Building Bazley's bound for ¹Σ⁺, ³Σ⁺ and ³Π in LiHeH₂⁵⁺ (line with spacings R, 2R and R, R = 1.25 bohr)

Two electrons move in the continuum around fixed nuclei: H(1), Li, He and H(2) lie on a line in that order, with spacings R, 2R and R, where R = 1.25. In atomic units Ĥ = h₁ + h₂ + 1/r₁₂, with h = −∇²/2 − 1/r_H(1) − 3/r_Li − 2/r_He − 1/r_H(2). Energies omit the nuclear repulsion, 2/1.25 + 3/1.25 + 6/2.5 + 2/3.75 + 3/3.75 + 1/5 ≈ 7.933. The point group is C∞v, of whose rotations about the z axis only multiples of 45° are used to sort the states. In each of the sectors ¹Σ⁺ (totally symmetric), ³Σ⁺ and ³Π (transforming like x), the levels are E₀ ≤ E₁ ≤ …, with each multiplet counted once. Which configurations carry the lower bound on E₀?

Bounds are rounded outwards (lower ones down, upper ones up). Gaps and percentages come from the printed numbers.

The states of h below −1.16 are counted by the eigenvalues above 1 of its Birman–Schwinger kernel. Expanding that in 2024 Sturmians, with a bound on the rest, shows that eigenvalue number 27 is at most 0.99, so there are only 26: 10×σ + 5×π + 2×δ + φ. Gaussian orbitals |i⟩ approximate those, and 5×σ + 2×π more, marked °, allow for correlation. Bounds on their residuals prove h ≥ Σ eᵢ|i⟩⟨i| − 1.16(1 − P), where P projects on all 35. These are the main ones used below, with their radius about the centre of charge, their mean inverse distance from each kind of centre (which shows where they sit) and their e:

orbital | √⟨r²⟩ | ⟨1/r_H(1)⟩ | ⟨1/r_Li⟩ | ⟨1/r_He⟩ | ⟨1/r_H(2)⟩ | e
1σ | 1.23 | 0.81 | 3.00 | 0.40 | 0.27 | −6.375
2σ | 1.66 | 0.27 | 0.41 | 2.00 | 0.82 | −4.271
3σ | 2.09 | 1.23 | 0.89 | 0.41 | 0.30 | −3.126
4σ | 2.04 | 0.58 | 0.81 | 0.58 | 0.55 | −2.784
1π | 1.8 | 0.57 | 0.83 | 0.42 | 0.28 | −2.726
5σ | 2.6 | 0.29 | 0.42 | 0.82 | 0.96 | −2.336
2π | 2.2 | 0.36 | 0.46 | 0.66 | 0.49 | −2.210
7σ | 2.7 | 0.34 | 0.48 | 0.47 | 0.48 | −1.780
3π | 2.9 | 0.45 | 0.45 | 0.41 | 0.38 | −1.650
4π | 3.2 | 0.34 | 0.44 | 0.33 | 0.28 | −1.529
8σ | 3.9 | 0.53 | 0.50 | 0.23 | 0.20 | −1.514
6π° | 2.5 | 0.32 | 0.52 | 0.98 | 0.50 | −0.731
7π° | 2.4 | 0.57 | 1.23 | 0.46 | 0.30 | −0.641
13σ° | 2.8 | 0.81 | 1.59 | 0.44 | 0.47 | −0.547
14σ° | 2.8 | 0.72 | 1.40 | 0.62 | 0.79 | −0.319

Without repulsion a configuration has its bare energy, the sum of its e. A state with an electron outside P is only known to lie above −6.375 − 1.16 = −7.535, a ceiling on every bound from these orbitals. Bazley's projection restores part of the repulsion: by Cauchy–Schwarz, 1/r₁₂ is at least the operator that is (Q r₁₂ Q)⁻¹ on a set Q of configurations and 0 elsewhere, so that replacement lowers every level. A bound is set either by an eigenvalue of the matrix inside Q or by something left outside. Q starts from the lowest configuration. Each later step adds the lowest one outside if that holds the bound down, and otherwise the one that gains most at that step. The first few give a certificate: with their bare energies D on a diagonal and a rounded matrix M ≥ Q r₁₂ Q, completing squares in D + M⁻¹ − x leaves as many negative ones as there are eigenvalues below x. That is done with the exact M⁻¹ and shown rounded, without terms under 0.0005, and rounding M and x can leave it a little below the table's row for the same configurations. The conclusions use each table's last row, and not these short certificates.

¹Σ⁺ has 15·16/2 (σ⊗σ) + 7·8/2 (π⊗π) + 2·3/2 (δ⊗δ) + 1·2/2 (φ⊗φ) = 152 configurations. From above, 256 correlated Gaussians give −11.0244, which leaves 1.7256 to recover from bare (1σ)².

added to Q | its bare energy | bound set by | E₀ ≥ | recovered
(1σ)² | −6.375 − 6.375 = −12.750 | Q's matrix | −11.380 | 79.4%
1σ 4σ | −6.375 − 2.784 = −9.159 | Q's matrix | −11.346 | 81.4%
1σ 5σ | −6.375 − 2.336 = −8.711 | Q's matrix | −11.336 | 81.9%
1σ 13σ° | −6.375 − 0.547 = −6.922 | Q's matrix | −11.326 | 82.5%
1σ 14σ° | −6.375 − 0.319 = −6.694 | Q's matrix | −11.311 | 83.4%
1σ 8σ | −6.375 − 1.514 = −7.889 | Q's matrix | −11.290 | 84.6%
1σ 3σ | −6.375 − 3.126 = −9.501 | Q's matrix | −11.276 | 85.4%
all 152 |  | Q's matrix | −11.174 | 91.3%

For the first three, with x = −11.339:

rows of M | rows of M⁻¹, to four decimals | diagonal of D + M⁻¹ − x
0.731  −0.212  −0.082 | 1.4240  0.1665  0.0687 | 0.0130
−0.212  2.076  −0.636 | 0.1665  0.5320  0.1086 | 2.7120
−0.082  −0.636  3.242 | 0.0687  0.1086  0.3315 | 2.9595

The quadratic form is about 2.959(v₃ + 0.023v₁ + 0.037v₂)² + 2.708(v₂ + 0.061v₁)² + 0.0014v₁². Outside Q nothing is below 1σ 2σ at −10.646, so E₀ ≥ −11.339, against the table's −11.336.

³Σ⁺ has 15·14/2 (σ⊗σ) + 7·6/2 (π⊗π) + 2·1/2 (δ⊗δ) = 127 configurations. From above, 256 correlated Gaussians give −10.2421, which leaves 0.4039 to recover from bare 1σ 2σ.

added to Q | its bare energy | bound set by | E₀ ≥ | recovered
1σ 2σ | −6.375 − 4.271 = −10.646 | Q's matrix | −10.268 | 93.6%
1σ 4σ | −6.375 − 2.784 = −9.159 | Q's matrix | −10.262 | 95.1%
2σ 3σ | −4.271 − 3.126 = −7.397 | Q's matrix | −10.259 | 95.8%
1σ 3σ | −6.375 − 3.126 = −9.501 | Q's matrix | −10.257 | 96.3%
1σ 5σ | −6.375 − 2.336 = −8.711 | Q's matrix | −10.256 | 96.6%
2σ 7σ | −4.271 − 1.780 = −6.051 | Q's matrix | −10.255 | 96.8%
1σ 7σ | −6.375 − 1.780 = −8.155 | Q's matrix | −10.255 | 96.8%
all 127 |  | Q's matrix | −10.250 | 98.0%

For the first three, with x = −10.261:

rows of M | rows of M⁻¹, to four decimals | diagonal of D + M⁻¹ − x
2.65  −0.33  −0.28 | 0.3883  0.0598  0.0332 | 0.0033
−0.33  2.12  0.04 | 0.0598  0.4810  −0.0008 | 1.5830
−0.28  0.04  3.20 | 0.0332  −0.0008  0.3154 | 3.1794

The quadratic form is about 3.179(v₃ + 0.010v₁)² + 1.583(v₂ + 0.038v₁)² + 0.0007v₁². Outside Q nothing is below 1σ 3σ at −9.501, so E₀ ≥ −10.261, against the table's −10.259.

³Π has 15·7 (σ⊗π) + 7·2 (π⊗δ) + 2·1 (δ⊗φ) = 121 configurations. From above, 256 correlated Gaussians give −8.4412, which leaves 0.6598 to recover from bare 1σ 1π.

added to Q | its bare energy | bound set by | E₀ ≥ | recovered
1σ 1π | −6.375 − 2.726 = −9.101 | 1σ 2π | −8.585 | 78.2%
1σ 2π | −6.375 − 2.210 = −8.585 | Q's matrix | −8.496 | 91.7%
1σ 4π | −6.375 − 1.529 = −7.904 | Q's matrix | −8.488 | 92.9%
1σ 7π° | −6.375 − 0.641 = −7.016 | Q's matrix | −8.484 | 93.5%
1σ 6π° | −6.375 − 0.731 = −7.106 | Q's matrix | −8.480 | 94.1%
1σ 3π | −6.375 − 1.650 = −8.025 | Q's matrix | −8.477 | 94.6%
4σ 1π | −2.784 − 2.726 = −5.510 | Q's matrix | −8.474 | 95.0%
all 121 |  | Q's matrix | −8.458 | 97.5%

For the first three, with x = −8.489:

rows of M | rows of M⁻¹, to four decimals | diagonal of D + M⁻¹ − x
1.638  −0.363  −0.353 | 0.6479  0.0919  0.0793 | 0.0359
−0.363  2.718  −0.183 | 0.0919  0.3824  0.0331 | 0.2864
−0.353  −0.183  3.097 | 0.0793  0.0331  0.3339 | 0.9189

The quadratic form is about 0.919(v₃ + 0.086v₁ + 0.036v₂)² + 0.285(v₂ + 0.312v₁)² + 0.0013v₁². Outside Q nothing is below 1σ 3π at −8.025, so E₀ ≥ −8.489, against the table's −8.488.

Taking out of the full Q every configuration with an orbital of one symmetry lowers the bounds by:

orbitals | ¹Σ⁺ | ³Σ⁺ | ³Π
σ | 1.576 (to bare (1σ)²) | 0.396 (to bare 1σ 2σ) | 0.643 (to bare 1σ 1π)
π | 0.034 | 0.001 | 0.643 (to bare 1σ 1π)
δ | under 0.001 | under 0.001 | 0.002
φ | under 0.001 | unused | under 0.001

The full bounds took 45 s. In the vector that attains each (uncertified), the slack comes from the projected repulsion and from replacing h by e. Those two parts reach from the unrounded bound up to that vector's own true energy, and so need not add up to the gap to the Gaussians' upper bound. That gap is also given relative to the ionization energy (the ion's ground energy, from a separate trial function, less this level's upper bound: −6.370 + 11.024 = 4.654 for ¹Σ⁺, −6.370 + 10.242 = 3.872 for ³Σ⁺, −6.370 + 8.441 = 2.071 for ³Π).

sector | leading weights | true − projected repulsion | ⟨h₁ + h₂⟩ − bare | gap
¹Σ⁺ | (1σ)² 0.979, 1σ 4σ 0.0099, 1σ 2σ 0.0024 | 1.6432 − 1.4923 = 0.1509 | 0.0175 | 0.1496 (3.2%)
³Σ⁺ | 1σ 2σ 0.996, 1σ 4σ 0.0014, 1σ 3σ 0.0014 | 0.3923 − 0.3908 = 0.0015 | 0.0066 | 0.0079 (0.20%)
³Π | 1σ 1π 0.865, 1σ 2π 0.118, 1σ 4π 0.0087 | 0.5715 − 0.5600 = 0.0115 | 0.0088 | 0.0168 (0.81%)